Ground-state positivity for a cluster–Ising model on a square with a triangular roof

Each site has a spin ½ with Pauli matrices X, Y, Z, and a string is a product of these. Without a trial state, bound ⟨O⟩ from below in every ground state, for
  (a) H = −3X₁Z₂Z₄Z₅ − 3Z₁X₂Z₃Z₅ − 3Z₂X₃Z₄ − 3Z₁Z₃X₄ − 2Z₁Z₂X₅ − 3Y₁Y₂ − 3Y₁Y₄ − 3Y₁Y₅ − 3Y₂Y₃ − 3Y₂Y₅ − Y₃Y₄
    O = Z₁Z₃X₄
  (b) H = −2X₁Z₂Z₄Z₅ − 2Z₁X₂Z₃Z₅ − 2Z₂X₃Z₄ − 2Z₁Z₃X₄ − 2Z₁Z₂X₅ − 3Z₁Z₂ − 3Z₁Z₄ − Z₁Z₅ − 3Z₂Z₃ − 2Z₂Z₅ − Z₃Z₄
    O = Z₁Z₂X₅

Lower bounds are rounded down. Percentages come from the rounded numbers as printed.

(a) No operator A can lower a ground state's energy E₀, so ⟨A†[H, A]⟩ = ⟨A†(H − E₀)A⟩ ≥ 0. Write Re for the Hermitian part. Squares have nonnegative means in any state. Take
  A₁ = 3Y₁Y₅ − iX₁Z₃X₄Y₅
    [H, A₁] = 18iX₁Z₃X₄Y₅ − 6Y₁Y₅ + 6Z₁Y₂Z₃X₄Y₅ + 6Z₁Z₃X₄ − 6X₁Y₂X₃X₄Y₅
    Re(A₁†[H, A₁]) = −36 + 60Z₁Z₃X₄ + 6Y₁Y₂ + 6Y₁Y₅ + 6Y₂Y₃
  A₂ = 3X₁ + iY₁Z₃X₄ − iZ₁Y₂ − iZ₁Y₅ − X₁Y₂Y₃
    A₂†A₂ = 13 − 6Z₁Z₃X₄ − 6Y₁Y₂ − 6Y₁Y₅ − 6Y₂Y₃ + 2Y₂Y₅ + 2Y₁Y₃ + 2Y₁Y₂Y₃Y₅
Let W = 13Re(A₁†[H, A₁]) + 10A₂†A₂, and compare it with O term by term:
operator | coefficient in W | in 720·O
Z₁Z₃X₄ | 13·60 + 10·(−6) = 720 | 720
Y₁Y₂ | 13·6 + 10·(−6) = 18 | 0
Y₁Y₅ | 13·6 + 10·(−6) = 18 | 0
Y₂Y₃ | 13·6 + 10·(−6) = 18 | 0
Y₂Y₅ | 10·2 = 20 | 0
Y₁Y₃ | 10·2 = 20 | 0
Y₁Y₂Y₃Y₅ | 10·2 = 20 | 0
1 | 13·(−36) + 10·13 = −338 | 0
So 720·O = W + 338 − 18Y₁Y₂ − 18Y₁Y₅ − 18Y₂Y₃ − 20Y₂Y₅ − 20Y₁Y₃ − 20Y₁Y₂Y₃Y₅. As ⟨W⟩ ≥ 0 and no string's mean exceeds 1 in size, ⟨O⟩ ≥ (338 − 18 − 18 − 18 − 20 − 20 − 20)/720 = 14/45 ≥ 0.3111.

Numerically (uncertified) the mean is 0.403, of which the bound proves 77%.

(b) Take
  A₁ = 7Z₅ − 4iZ₁Z₂Y₅
    [H, A₁] = 28iZ₁Z₂Y₅ − 16Z₅ + 8Z₂X₅ + 16Z₁X₅
    Re(A₁†[H, A₁]) = −224 + 260Z₁Z₂X₅ + 32Z₁Z₅ + 64Z₂Z₅
  A₂ = 8Y₁ − 5iX₁Z₂X₅ − 2iX₁Z₅ − 4Y₁Z₂Z₅
    A₂†A₂ = 109 − 80Z₁Z₂X₅ − 32Z₁Z₅ − 64Z₂Z₅ + 16Z₁Z₂
Let W = Re(A₁†[H, A₁]) + A₂†A₂:
operator | in W | in 180·O
Z₁Z₂X₅ | 260 − 80 = 180 | 180
Z₁Z₅ | 32 − 32 = 0 | 0
Z₂Z₅ | 64 − 64 = 0 | 0
Z₁Z₂ | 16 | 0
1 | −224 + 109 = −115 | 0
So 180·O = W + 115 − 16Z₁Z₂. Thus ⟨O⟩ ≥ (115 − 16)/180 = 0.55.

Numerically the mean is 0.625, of which the bound proves 88%.